15 spin-polarized electrons on Haldane's sphere at 2l = 26 with V₁ and V₃ repulsion

N = 15 spin-polarized electrons share the 27 orbitals of one Landau level on a sphere, a finite shell with l = 13. That is the value 2l = (5/3) N + 1 of Jain's ν = 3/5 state. With n_m the number of pairs of angular momentum 2l − m (m odd), and Haldane's pseudopotentials V_m as coefficients,
H = n₁ + 0.1 n₃.
Bound the ground-state energy E.

Bounds are rounded outwards (lower ones down, upper ones up), and the certificate's constant down. Gaps come from the printed numbers, and the shares of the excess are rounded to sum to 100%.

The 13 numbers n_m ≥ 0 sum to 105. Spread evenly over the pair states they give 16.66, the mean energy of all 1.7×10⁷ states. The occupations 011110000011111110000011110 of the L_z orbitals give E ≤ 12.61. An unrestricted determinant (0.2 s) gives E ≤ 11.90. The best vector in 332,578 occupation states (42 s) gives E ≤ 10.31. Gaps to the best upper bound are given as shares of the 6.35 gained below that mean.

Minimizing ⟨H⟩ over mean n_m, under conditions that every state obeys, bounds E from below. The rank-k density multipole has the square G_k = 15 + 2 Σ R_k(m) n_m ≥ 0, where the 6j symbol in R_k(m) = 27(−1)^m{13 13 26−m; 13 13 k} makes it a polynomial in x = (26 − m)(27 − m)/364 − 1: R₁ = x, R₂ = (1092 x² + 3 x − 364)/725. The twelve holes form h_m = n_m − (1/9) w_m ≥ 0 pairs in a channel of w_m states, so n₁ ≥ 17/3, n₃ ≥ 47/9, n₅ ≥ 43/9 and so on.
The G_k with k ≤ 2 leave the bound at the trivial 0.
With G₁, …, G₃ alone, the minimum 3.27 has n₃ ≈ 32.75, n₅ ≈ 23.75, n₁₃ ≈ 0.767 and n₁₅ ≈ 47.74, where R₃ ≈ −0.433, −0.364, 0.441, 0.314 and G₁ = G₂ = G₃ = 0. Dually, with rounded multipliers, every V_m ≥ 0.0698 + 0.2096 R₁ + 0.1962 R₂ + 0.1359 R₃, and Σ R_k n_m ≥ −7.5, so E ≥ 105·0.0698 − 7.5·0.5417 ≥ 3.26.
With G₁, …, G₄ alone, the minimum 4.97 has n₁ ≈ 0.719, n₃ ≈ 42.57, n₁₁ ≈ 38.62, n₁₃ ≈ 12.29 and n₂₅ ≈ 10.81, where R₄ ≈ −0.256, −0.338, 0.010, −0.285, 0.945 and G₁ = G₂ = G₃ = G₄ = 0. Dually, again with rounded multipliers, every V_m ≥ 0.2098 + 0.6223 R₁ + 0.7793 R₂ + 0.6193 R₃ + 0.2555 R₄, so E ≥ 105·0.2098 − 7.5·2.2764 ≥ 4.95.
With G₁, …, G₅ alone, the minimum 6.65 has n₁ ≈ 2.97, n₃ ≈ 36.83, n₉ ≈ 23.30, n₁₁ ≈ 20.52, n₁₉ ≈ 20.58 and n₂₁ ≈ 0.800, where R₅ ≈ −0.427, 0.009, −0.255, −0.340, 0.312, −0.069 and G₁ = G₂ = G₃ = G₄ = G₅ = 0.
With G₁, …, G₁₀ alone, the minimum 6.73 has n₁ ≈ 3.11, n₃ ≈ 36.28, n₇ ≈ 2.38, n₉ ≈ 21.16, n₁₁ ≈ 17.24, n₁₃ ≈ 4.86, n₁₉ ≈ 16.83 and n₂₁ ≈ 3.13, where R₁₀ ≈ −0.114, −0.299, −0.132, −0.098, 0.269, −0.124, 0.188, −0.360 and G₁ = G₂ = G₃ = G₄ = G₅ = G₉ = G₁₀ = 0.
Each row gives the bound, and the multipole that its minimum violates most, both from unrounded n_m.
conditions | E ≥ | gap | worst multipole | time
G_k, k ≤ 2 | 0.00 | 162% | G₃ = −84 | <1 ms
G_k, k ≤ 3 | 3.27 | 111% | G₄ = −43 | 1 ms
G_k, k ≤ 4 | 4.97 | 84% | G₁₁ = −39 | 1 ms
G_k, k ≤ 5 | 6.65 | 58% | G₁₁ = −15 | 2 ms
G_k, k ≤ 6 | 6.65 | 58% | G₁₁ = −15 | 2 ms
G_k, k ≤ 8 | 6.65 | 58% | G₁₁ = −15 | 3 ms
G_k, k ≤ 10 | 6.73 | 56% | G₁₁ = −15 | 6 ms
G_k, k ≤ 12 | 7.07 | 51% | G₁₃ = −12 | 6 ms
G_k, k ≤ 16 | 7.43 | 45% | G₂₂ = −3.7 | 7 ms
G_k, k ≤ 20 | 7.43 | 45% | G₂₂ = −3.7 | 10 ms
G_k, k ≤ 26 | 7.46 | 45% | all ≥ 0 | 20 ms
all G_k, holes | 8.07 | 35% | all ≥ 0 | 30 ms

A rounded certificate for the full linear program subtracts
0.1223 G₁ + 0.1331 G₂ + 0.0887 G₃ + 0.0299 G₄ + 0.0014 G₁₄ + 0.0027 G₂₂ + 0.6024 h₁ + 0.0152 h₇ + 0.0084 h₉ + 0.002 h₁₇ + 0.0047 h₁₉ + 0.0042 h₂₁
from H, leaving the constant −2.14218 and pair energies ≥ 0.09722. So E ≥ 105·0.09722 − 2.14218 ≥ 8.06. The best trial state's excess of 2.25 over that sits, by unrounded values, in h₁ (70%), G₃ (11%), G₄ (6%), G₂ (4%) and h₇ (4%), with the other 5% in smaller terms. The unrounded certificate, which isn't printed, proves the stronger 8.07.

For cubic O, O†O + OO† has no three-body part, so it constrains the n_m too. Its positivity for O = a†a†a† (T1: 35 blocks up to 5×5, 70 ms) gives 8.59 (gap 27%). Adding O = a†a†a (T2: 39 blocks up to 13×13, 0.2 s) gives 9.83 (gap 7.6%). In all, 9.83 ≤ E ≤ 10.31, with the lower bound from the run with T2, whose own certificate isn't printed.

The mean n_m for m ≤ 19 at each optimum, and the structure factor from all the unrounded n_m (uncertified):
m | x | spread evenly | linear program | + T1, T2 | best trial
1 | 0.79 | 15.26 | 5.67 | 7.68 | 8.27
3 | 0.52 | 14.06 | 24.06 | 21.59 | 20.38
5 | 0.27 | 12.86 | 17.22 | 13.27 | 12.93
7 | 0.04 | 11.67 | 4.33 | 8.28 | 9.62
9 | −0.16 | 10.47 | 3.89 | 9.66 | 10.50
11 | −0.34 | 9.27 | 14.34 | 11.63 | 10.73
13 | −0.50 | 8.08 | 16.22 | 10.16 | 9.10
15 | −0.64 | 6.88 | 7.33 | 7.31 | 7.02
17 | −0.75 | 5.68 | 2.11 | 4.63 | 5.43
19 | −0.85 | 4.49 | 1.67 | 3.46 | 4.38
G_k/15 for k = 1, …, 12, linear program: 0, 0, 0, 0, 0.32, 3.15, 0.56, 0.57, 0.70, 0.66, 0.002, 0.21.
+ T1, T2: 0.00, 0.06, 0.13, 0.27, 0.56, 1.74, 1.08, 0.74, 0.53, 0.38, 0.25, 0.19.
Best trial: 0.00, 0.05, 0.18, 0.31, 0.72, 1.34, 1.14, 0.73, 0.53, 0.37, 0.27, 0.24.

Adding ⟨H⟩ ≤ 10.31 and extremizing each quantity proves that every ground state has 7.66 ≤ ⟨n₁⟩ ≤ 8.45, 18.65 ≤ ⟨n₃⟩ ≤ 22.26, 11.18 ≤ ⟨G₆⟩ ≤ 30.68 and G₁ ≤ 1.64. As L(L + 1) = 182 G₁, its angular momentum is L ≤ 16, out of a possible 90.